Boundary terms in a cluster bound for the Hubbard model on a two-dimensional net with four-rings, 8-rings and three sites per cell at n = 1

Spin-½ electrons move on an infinite two-dimensional lattice with sites A, B and C in each cell. Each cell's bonds, with the far end's cell offset in brackets, are of three types:
  α: A–B
  β: B–C, B–C(1,1)
  γ: A–B(0,1), B–A(0,1)
Coordination numbers are 3 for A, 5 for B, and 2 for C.

  H = −Σ_bonds t T_ij + Σ_sites (U/2) q_i²,

with T_ij = Σ_σ (c†_iσ c_jσ + h.c.) and q_i = n_i − 1. Here t = 1 and U = 6. There is n = 1 electron per site, and e is the ground-state energy per site.

Take the cluster B00 A01 B01 B02 B12 C12, with sites numbered 1 to 6 in that order. Sites are named by position, so B10 is site B of cell (1,0). Which equalities between the means of equivalent operators raise its lower bound on e most, starting from equal weights?

Bounds are rounded outwards (lower ones down, upper ones up). Gaps and percentages come from the printed numbers.

Averaging a ground state over the lattice's symmetries keeps its energy and gives equivalent terms equal means. So if a cluster operator h has the same total coefficient, for each type of term, as one cell of H, then 3e = ⟨h⟩, which is at least the lowest level λ of h over all sectors of particle number and Sᶻ. Particle–hole symmetry makes a chemical potential unnecessary. A cluster's means refer to the lowest state of h, or to a mixture if there are several. The cluster has the bonds α 23, β 36 56, γ 12 24. Equal weights give
  h = −(T_12 + T_23 + T_24 + T_36 + T_56) + 3(q_2² + q_6²) + 0.75(q_1² + q_3² + q_4² + q_5²),
and e ≥ −1.0394. The largest sector has 400 states. Some of the means that should agree are (uncertified)
  q_1² 0.164, q_3² 0.241, q_5² 0.185;
  T_36 0.967, T_56 1.250.

Upper bounds come from trial states. Uncorrelated sites, filled at random so as to minimize just the on-site terms, have energy 0. A Hartree–Fock state (local spins up to 0.45, a net spin of 0.17 per site) gives e ≤ −0.5069. Separate strips holding 9/10 of the bonds, in matrix-product states of bond dimension 120, give e ≤ −0.5095. A gap is the distance from a lower bound to −0.5095, relative to the energy 0.5095 gained over the uncorrelated sites.

If operators F and G are equivalent in the lattice, a multiple of F − G may be added to h, and the best one forces ⟨F⟩ = ⟨G⟩. Below, operators are averaged over the permutations generated by (1 4). We write S_i for the spin at i, X_ij = Σ_σ (c†_iσ c_jσ + h.c.)(n_i,−σ − ½) and Y_ij = Σ_σ (c†_iσ c_jσ + h.c.)(n_i,−σ − n_j,−σ)². For the five types of operator whose means disagree most, among simple ones on up to three orbitals, imposing just the most violated relation gives
  Y_56 − Y_36, with mean 0.337: e ≥ −1.0351;
  T_56 − T_36, with mean 0.283: e ≥ −1.0357;
  S_3·S_6 − S_5·S_6, with mean 0.165: e ≥ −1.0348;
  q_3² T_56 − q_5² T_36, with mean 0.110: e ≥ −1.0274;
  q_3² − q_1², with mean 0.077: e ≥ −1.0319.
Each step below makes such trials and keeps the best, reoptimizing all coefficients. An arrow is a translation, and ~ another symmetry.
step | F | G | their sites | ⟨F⟩, ⟨G⟩ before | both after | lower bound | its rise as a share of the starting gap
1 | q_3² T_56 | q_5² T_36 | B01 B12 C12 ~ B12 B01 C12 | 0.282, 0.172 | 0.231 | −1.0274 | 2.3%
2 | Y_56 | Y_36 | B12 C12 ~ B01 C12 | 1.157, 0.702 | 0.928 | −1.0204 | 1.3%
3 | q_3² | q_1² | B01 → B00 | 0.231, 0.169 | 0.199 | −1.0149 | 1.0%
4 | X_31 | X_13 | B01 B00 ~ B00 B01 | 0.076, 0.039 | 0.062 | −1.0123 | 0.5%
5 | q_3² | q_5² | B01 → B12 | 0.200, 0.184 | 0.198 | −1.0109 | 0.3%
6 | X_53 | X_35 | B12 B01 ~ B01 B12 | 0.081, 0.056 | 0.065 | −1.0101 | 0.2%

Steps 1, 2, 4 and 6 bring in operators that h did not contain. Rounded to three decimals, the final certificate adds to h
  0.043(q_3² T_56 − q_5² T_36) + 0.219(Y_56 − Y_36) + 0.548(q_3² − q_1²) + 0.387(X_31 − X_13) + 0.707(q_3² − q_5²) + 0.193(X_53 − X_35).
With 0, 1, 2, … electrons the lowest levels are about 9.00, 4.70, 0.95, −1.37, −2.73, −3.030, −3.030, −3.030, −2.73, −1.37, 0.95, 4.70, 9.00. The proved minimum gives e ≥ −3.0302/3 ≥ −1.0101.

Optimizing the weights of H's terms imposes 3 relations and gives −1.0144. Whole families, with P_ij = c†_i↑ c†_i↓ c_j↓ c_j↑ + h.c., add to that:
family | more relations | lower bound | share of that gap closed
+ X_ij | 3 | −1.0102 | 0.8%
+ P_ij | 1 | −1.0121 | 0.5%
+ q_i q_j | 1 | −1.0121 | 0.5%
+ S_i·S_j | 1 | −1.0122 | 0.4%
+ q_i² q_j² | 1 | −1.0125 | 0.4%
+ Y_ij | 1 | −1.0129 | 0.3%
+ q_k² S_i·S_j | 1 | −1.0137 | 0.1%
+ q_k² T_ij | 1 | −1.0139 | 0.1%
+ the families on up to two orbitals together | 8 | −1.0101 | 0.9%
+ the families on up to three orbitals together | 10 | −1.0101 | 0.9%
The single families' largest mismatches at the optimized weights are X_53 0.100 against X_35 0.052; P_56 0.113 against P_36 0.096; q_3 q_6 −0.096 against q_5 q_6 −0.113; S_5·S_6 −0.313 against S_3·S_6 −0.377; q_5² q_6² 0.116 against q_3² q_6² 0.103; Y_56 0.941 against Y_36 0.925; q_5² S_3·S_6 −0.019 against q_3² S_5·S_6 −0.026; q_3² T_56 0.207 against q_5² T_36 0.195.
The last row took 0.3 s from a warm start, and the six chosen relations reach 100% of its gain over their starting point.

The gap 0.5006 of the best bound splits among the terms of H by the difference of their uncertified means:
term | coefficient per site | mean in the bound | in the best trial state | part of the gap
q_i² on A | 1 | 0.2657 | 0.1203 | −0.1454
q_i² on B | 1 | 0.1997 | 0.1818 | −0.0179
q_i² on C | 1 | 0.2139 | 0.0833 | −0.1306
T_ij on α bonds | −1/3 | 0.6549 | 0.5432 | 0.0372
T_ij on β bonds | −2/3 | 1.0991 | 0.5198 | 0.3862
T_ij on γ bonds | −2/3 | 1.1073 | 0.5510 | 0.3709
These approximate parts add up to 0.5004.

Result: −1.0101 ≤ e ≤ −0.5095, a gap of 98%. The lower bound comes from step 6, as worked above.